Closed-form bounds for a 15-site piece of the square lattice in the Hubbard model

The sites, with one orbital each, lie on a square grid:

 1   2   3   4
 5   6   7   8
     9  10  11  12
            13  14  15

The 20 nearest-neighbour bonds are 1–2–3–4, 5–6–7–8, 9–10–11–12, 13–14–15, 1–5, 2–6, 3–7, 4–8, 6–9, 7–10, 8–11, 11–13 and 12–14. The Hamiltonian is H = −t Σ hᵢⱼ + U Σ nᵢ↑nᵢ↓, where hᵢⱼ = Σσ (c†ᵢσ cⱼσ + h.c.) hops along a bond. Here t = 1 and U = 2.4, so energies are in units of t.

We bracket E₀, the lowest energy of this finite lattice model with 15 electrons, from the bond graph and its spectrum. Working figures are rounded, while bounds come from interval arithmetic.

Bounds are rounded outwards (lower ones down, upper ones up), and working figures to the nearest. Gaps and percentages come from the printed bounds, and a percentage after “at least” is rounded down.

The graph is bipartite, with the eight sites 1, 3, 6, 8, 10, 12, 13 and 15 on one sublattice and seven on the other, so by Lieb's theorem the ground state has spin 1/2. Its adjacency matrix A has three zero eigenvalues, and the others are ±x, where y = x² solves y⁶ − 20y⁵ + 139y⁴ − 418y³ + 546y² − 257y + 27 = 0. So x = 3.0048, 2.2943, 1.6925, 1.4215, 0.8227 and 0.3808. Dropping the repulsion gives E₀ ≥ −2Σx ≥ −19.234.

Langer and Mattis's bound splits H − 9 by spin, into two copies of Tσ + 0.6Σsᵢ(nᵢσ − ½), where Tσ is one spin's hopping and sᵢ = 2nᵢ,−σ − 1 = ±1 is conserved. With s the diagonal matrix of those signs, each is at least −½tr√(A² + 0.36 − 0.6(As + sA)). Changing sign on one sublattice reverses only the last term, so by concavity it can be dropped:
E₀ ≥ 9 − tr√(A² + 0.36) ≈ 9 − 2(3.0641 + 2.3715 + 1.7957 + 1.5429 + 1.0183 + 0.7106) − 3×0.6 = −13.8062, and the certified bound is E₀ ≥ −13.807.

Counting closed walks avoids the eigenvalues. From tr A² = 40, Jensen's inequality gives E₀ ≥ 9 − 15√(8/3 + 0.36) ≥ −17.096. The graph has 20 bonds, 39 two-bond paths, 74 three-bond paths, 17 three-armed stars, six 4-cycles, 27 tailed 4-cycles and five 6-cycles, so tr A⁴ = 2×20 + 4×39 + 8×6 = 244 and tr A⁶ = 2×20 + 12×39 + 6×74 + 12×17 + 48×6 + 12×27 + 12×5 = 1828. The Gauss rule with these moments of y = x² has nodes at the roots of 515y² − 4415y + 3396, 0.8543 and 7.7185, with weights 11.0396 and 3.9604. It can only overestimate √(y + 0.36), whose fourth derivative is negative, so E₀ ≥ −14.422, which recovers 81% of the 3.289 that Jensen lost.

For upper bounds, let the two spins fill the negative levels of −A with opposite staggered potentials ±Δ. At Δ = 0.7, with ω = √(x² + Δ²), each eigenvalue ±x contributes −x²/ω to the hopping energy and Δ/ω to the total staggered moment.

x | eigenvalues | ω | x²/ω | Δ/ω
3.0048 | 2 | 3.085 | 2.927 | 0.227
2.2943 | 2 | 2.399 | 2.194 | 0.292
1.6925 | 2 | 1.832 | 1.564 | 0.382
1.4215 | 2 | 1.585 | 1.275 | 0.442
0.8227 | 2 | 1.080 | 0.627 | 0.648
0.3808 | 2 | 0.797 | 0.182 | 0.878
0.0000 | 3 | 0.700 | 0.000 | 1.000

The hopping energy is −17.538, and the moment per site is m = 0.5825. Each site's double occupancy is (1 − mᵢ²)/4, and uneven moments only lower the total, so this spin-density wave's repulsion is at most 9(1 − m²) ≈ 5.946, and E₀ ≤ −11.591. A self-consistent unrestricted determinant reaches −11.665, with |n↑ − n↓| = 0.72 (12, 13), 0.71 (15), 0.63 (4, 9), 0.61 (5), 0.59 (1), 0.56 (7), 0.54 (10), 0.53 (2, 8), 0.49 (6), 0.48 (3), 0.43 (14) and 0.40 (11) on the sites in brackets.

A product of singlets puts the two-electron ground state on 1–5, 2–3, 4–8, 6–9, 7–10, 11–13 and 14–15 (1.2 − √5.44 = −1.1324 each), and leaves one electron on site 12. The other 13 bonds average to zero, so E₀ ≤ −7.926.

With the unrestricted determinant, −13.807 ≤ E₀ ≤ −11.665, a gap of 18% of that state's binding energy from separate sites. A matrix-product state of bond dimension 200 reaches −12.453, so at least 36% of that gap is on the upper side. Redoing the closed-form constructions at other U gives:

U | E₀ ≥ | ≤ spin-density wave | ≤ product of singlets | gap to the best of these
0.5 | −17.825 | −17.450 | −12.358 | 2.1%
1 | −16.586 | −15.722 | −10.930 | 5.5%
2 | −14.515 | −12.639 | −8.652 | 15%
4 | −11.477 | −8.437 | −5.798 | 36%
8 | −7.852 | −4.755 | −3.304 | 65%
16 | −4.609 | −2.467 | −1.723 | 87%